Blume–Capel model on the NbO net, with J₁, J₂, J₃, J₄, h and D

The infinite NbO net consists of the integer points (x, y, z) with one or two odd coordinates, with metric R² = x² + y² + z². Each site has a spin S = 0 or ±1, and H = Σ J SᵢSⱼ + Σ D Sᵢ² − Σ h Sᵢ, counting each pair once, with couplings labelled by symmetry class.

class | R² | example | pairs per site
1 | 1 | (1,0,0) to (1,1,0) | 2
2 | 2 | (1,0,0) to (0,1,0) | 4
3 | 3 | (1,1,0) to (0,0,1) | 4
4 | 4 | (0,1,0) to (2,1,0), a site at its midpoint | 2

Bound the ground-state energy per site, E₀, for (J₁, J₂, J₃, J₄, h, D) = (−3, 1, 3, −1, 4, 1), (8, 2, 2, 1, 18, 10), (8, 3, 1, 1, 1, 7) and (3, 1, 1, −1, 13, 3).

With spatial averages M = ⟨S⟩, Q = ⟨S²⟩ and C = ⟨SᵢSⱼ⟩, the energy per site is E = 2J₁C₁ + 4J₂C₂ + 4J₃C₃ + 2J₄C₄ − hM + DQ. An inequality that holds in every state of a small cluster can be averaged over all the cluster's symmetry images. That makes it a linear constraint on these moments in any configuration, periodic or not. Below, a, b, c, … are the values on a cluster's sites, in order, and brackets give the classes of their pairs. Each step adds a constraint that the last optimum violates, and minimizes E again. The steps were picked from a wider search, with the final certificate known.

For (−3, 1, 3, −1, 4, 1), E = −4M + Q − 6C₁ + 4C₂ + 12C₃ − 2C₄. Term by term, E ≥ −28 at the moments (M, Q, C₁, C₂, C₃, C₄) = (1, 0, 1, −1, −1, 1).
On the site a (1,0,0), the integer N = a has ⟨N⟩ = M and ⟨N²⟩ = Q, so N(N−1) ≥ 0 gives L₁ = −M + Q ≥ 0. It was −1 at the last optimum; now linear programming gives E ≥ −27 at (1, 1, 1, −1, −1, 1).
On (1,1,0), (0,0,1) [in class 3], (a+b)(a+b−1) ≥ 0 gives L₂ = −M + Q + C₃ ≥ 0. It was −1; now E ≥ −23 at (0, 1, 1, −1, −1, 1).
On the right triangle a (1,0,0), b (0,1,0), c (1,1,0) [ac, bc in class 1; ab in 2], (a+b−c)(a+b−c−1) ≥ 0 gives L₃ = −M + 3Q − 4C₁ + 2C₂ ≥ 0. It was −3; now E ≥ −37/2 at (0, 1, 1/4, −1, −1, 1).
On (1,0,0), (0,1,0), (0,0,1) [all pairs in class 2], (a+b+c)(a+b+c−1) ≥ 0 gives L₄ = −M + Q + 2C₂ ≥ 0. It was −1; now E ≥ −18 at (0, 1, 1/2, −1/2, −1, 1).
On the sites of L₃, ab − ac − bc ≥ −1 in all 3³ states, so L₅ = 1 − 2C₁ + C₂ ≥ 0. It was −1/2; now E ≥ −33/2 at (0, 1, 1/4, −1/2, −1, 1).
On (1,0,0), (1,1,0), (0,0,1) [ab in 1; ac in 2; bc in 3], ab + ac + bc ≥ −1 in all 3³ states, so L₆ = 1 + C₁ + C₂ + C₃ ≥ 0. It was −1/4; now E ≥ −49/3 at (0, 1, 1/3, −1/3, −1, 1).
The certificate is E + 49/3 = 4L₂ + (10/3)L₅ + (2/3)L₆ + 3(1 − Q) + (22/3)(1 + C₃) + 2(1 − C₄), in which no term is negative. From above, a search of periodic cells suggests S = −1 where x ≡ 0 mod 2; otherwise S = +1 (6-site cell). Per cell SᵢSⱼ sums to 4 over 12, −8 over 24, −24 over 24 and 12 over 12 pairs, which matches the optimum, so E₀ = −49/3.
Relative to the ordering energy (a uniformly random configuration’s energy minus this one’s), 2/3 + 49/3 = 17, the gap went 69%, 63%, 39%, 13%, 9.8%, 0.98%, 0, and dropping one constraint reopens it to 22% (L₂), 9.8% (L₅) or 0.98% (L₆). For general couplings the multipliers are h on L₂, (4J₂ − 2J₁)/3 on L₅, (2J₁ + 8J₂)/3 on L₆, h − D on (1 − Q), (12J₃ − 2J₁ − 8J₂ − 3h)/3 on (1 + C₃) and −2J₄ on (1 − C₄). Varying h alone, the proof holds for 1 ≤ h ≤ 34/3.

For (8, 2, 2, 1, 18, 10), E = −18M + 10Q + 16C₁ + 8C₂ + 8C₃ + 2C₄. With L₁ to L₆, E ≥ −26 at (1, 1, −1, 0, 0, −1).
On (1,0,0), (1,1,0) [in class 1], (a+b)(a+b−1) ≥ 0 gives L₇ = −M + Q + C₁ ≥ 0. It was −1; now E ≥ −14 at (3/5, 1, −2/5, −1/5, −2/5, −1).
On the tetrahedron a (1,0,0), b (0,1,0), c (1,1,0), d (1,0,1) [ac, ad, bc in 1; ab, cd in 2; bd in 3], N = a+b+c+d has ⟨N⟩ = 4M and ⟨N²⟩ = 4Q + 6C₁ + 4C₂ + 2C₃, so N(N−1) ≥ 0 gives L₈ = −2M + 2Q + 3C₁ + 2C₂ + C₃ ≥ 0. It was −6/5; now E ≥ −10 at (1, 1, 0, 0, 0, −1).
On the sites of L₇, −a − b + ab ≥ −1 in all 3² states, so L₉ = 1 − 2M + C₁ ≥ 0. It was −1; now E ≥ −8 at (0, 1, −1, 1, −1, −1).
On the tetrahedron a (1,−1,0), b (1,1,0), c (0,0,1), d (2,0,1) [ac, ad, bc, bd in 3; ab, cd in 4], N = a+b+c+d has ⟨N⟩ = 4M and ⟨N²⟩ = 4Q + 8C₃ + 4C₄, so N(N−1) ≥ 0 gives L₁₀ = −M + Q + 2C₃ + C₄ ≥ 0. It was −2; now E ≥ −4 at (1/2, 1/2, 0, 0, 0, 0).
The certificate is E + 4 = 4L₈ + 4L₉ + 2L₁₀. Take S = −1 where x + y + z ≡ 0 mod 2; otherwise S = +1 (6-site cell). Per cell SᵢSⱼ sums to −12 over 12, 24 over 24, −24 over 24 and 12 over 12 pairs, and the moments are (0, 1, −1, 1, −1, 1), so E₀ = −4.
Relative to the ordering energy, 20/3 + 4 = 32/3, the gap went 206%, 94%, 56%, 38%, 0, and dropping one constraint reopens it to 52% (L₈), 38% (L₉) or 38% (L₁₀). The simpler choice of S = 0 everywhere has moments (0, 0, 0, 0, 0, 0), so the certificate's nonzero term is L₉ = 1, and it lies 4·1 = 4 above the lower bound.

For (8, 3, 1, 1, 1, 7), E = −M + 7Q + 16C₁ + 12C₂ + 4C₃ + 2C₄. With L₁ to L₁₀, E ≥ −18 at (−1, 1, −1, −1, 1, −1).
On the centred square a (1,0,0), b (0,1,0), c (1,1,0), d (2,1,0), e (1,2,0) [ac, bc, cd, ce in 1; ab, ad, be, de in 2; ae, bd in 4], N = a+b+2c+d+e has ⟨N⟩ = 6M and ⟨N²⟩ = 8Q + 16C₁ + 8C₂ + 4C₄, so N(N+1) ≥ 0 gives L₁₁ = 3M + 4Q + 8C₁ + 4C₂ + 2C₄ ≥ 0. It was −13; now E ≥ −46/11 at (−2/11, 1, −17/44, −13/22, −1/44, 1).
On the octahedron a (1,0,0), b (0,1,0), c (1,1,0), d (0,0,1), e (1,0,1), f (0,1,1) [ac, ae, bc, bf, de, df in 1; ab, ad, bd, ce, cf, ef in 2; af, be, cd in 3], N = a+b+c+d+e+f has ⟨N⟩ = 6M and ⟨N²⟩ = 6Q + 12C₁ + 12C₂ + 6C₃, so N(N−1) ≥ 0 gives L₁₂ = −M + Q + 2C₁ + 2C₂ + C₃ ≥ 0. It was −35/44; now E ≥ −1 at (8/21, 1, −5/21, −13/42, 10/21, −1).
The certificate is E + 1 = L₁₁ + 4L₁₂ + (1 − Q). Take S = −1 at (1,0,0), (0,1,0), (3,1,0), (1,2,0), (0,0,1), (2,0,1), (2,1,1), (1,2,1), (0,3,1), (0,1,2), (1,1,2), (1,0,3); otherwise S = +1, with periods (2,2,2), (2,−2,2), (−2,2,2) (24-site cell). Per cell SᵢSⱼ sums to −24 over 48, 0 over 96, 0 over 96 and 0 over 48 pairs, and the moments are (0, 1, −1/2, 0, 0, 0), so E₀ = −1.
Relative to the ordering energy, 14/3 + 1 = 17/3, the gap went 300%, 56%, 0, and dropping one constraint reopens it to 212% (L₁₁) or 56% (L₁₂). The simpler choice of S = −1 at (0,0,1); S = +1 at (0,1,0); otherwise S = 0, with periods (1,1,1), (1,−1,1), (−1,1,1) (3-site cell) has moments (0, 2/3, −1/3, −1/3, 2/3, 2/3), so the certificate's nonzero term is 1 − Q = 1/3, and it lies 1/3 above the lower bound.

For (3, 1, 1, −1, 13, 3), E = −13M + 3Q + 6C₁ + 4C₂ + 4C₃ − 2C₄. With L₁ to L₁₂, E ≥ −8 at (3/5, 1, 1/5, −1/5, −2/5, 1).
On the rectangle a (0,1,0), b (1,1,0), c (0,0,1), d (1,0,1), add these lines, whose means follow the arrows:
  −(a + b + c + d) → −4M
  ab + cd → 2C₁
  ac + bd → 2C₂
  ad + bc → 2C₃
Over 3⁴ states the least sum is −2, so L₁₃ = 1 − 2M + C₁ + C₂ + C₃ ≥ 0. It was −3/5; now E ≥ −7 at (1/2, 1/2, 0, 0, 0, 1).
On (0,1,0), (2,1,0) [in class 4], (a−b)(a−b−1) ≥ 0 gives L₁₄ = Q − C₄ ≥ 0. It was −1/2; now E ≥ −6 at (2/3, 2/3, 1/3, 0, 0, 2/3).
On the sites of L₂, −a − b + ab ≥ −1 in all 3² states, so L₁₅ = 1 − 2M + C₃ ≥ 0. It was −1/3, but (1/2, 1/2, 0, 0, 0, 1/2) still reaches −6.
On the sites of L₁₂, N = a+b+c+d+e+f has ⟨N⟩ = 6M and ⟨N²⟩ = 6Q + 12C₁ + 12C₂ + 6C₃, so (N−1)(N−2) ≥ 0 gives L₁₆ = 1 − 9M + 3Q + 6C₁ + 6C₂ + 3C₃ ≥ 0. It was −2; now E ≥ −16/3 at (1/3, 1, −1/3, 1/3, −1/3, 1).
The certificate is E + 16/3 = 2L₉ + 2L₁₃ + 2L₁₄ + L₁₅ + (1/3)L₁₆. Take S = 0 at (1,0,0); S = −1 at (0,1,0), (0,0,1); otherwise S = +1, with periods (2,0,0), (0,2,0), (0,0,2) (6-site cell). Per cell SᵢSⱼ sums to −8 over 12, 16 over 24, −16 over 24 and 10 over 12 pairs, and the moments are (1/6, 5/6, −2/3, 2/3, −2/3, 5/6), so E₀ = −16/3.
Relative to the ordering energy, 2 + 16/3 = 22/3, the gap went 36%, 23%, 9.1%, 9.1%, 0, and dropping one constraint reopens it to 18% (L₉), 2.3% (L₁₃), 4.5% (L₁₄), 7.9% (L₁₅) or 9.1% (L₁₆). The simpler choice of S = −1 where x + y ≡ 0 mod 2; otherwise S = +1 (3-site cell) has moments (1/3, 1, −1/3, −1/3, 1, 1), so the certificate's nonzero terms are L₁₃ = 2/3 and L₁₅ = 4/3, and it lies 2·(2/3) + 4/3 = 8/3 above the lower bound.

The searches whose results were kept took 0.7 s.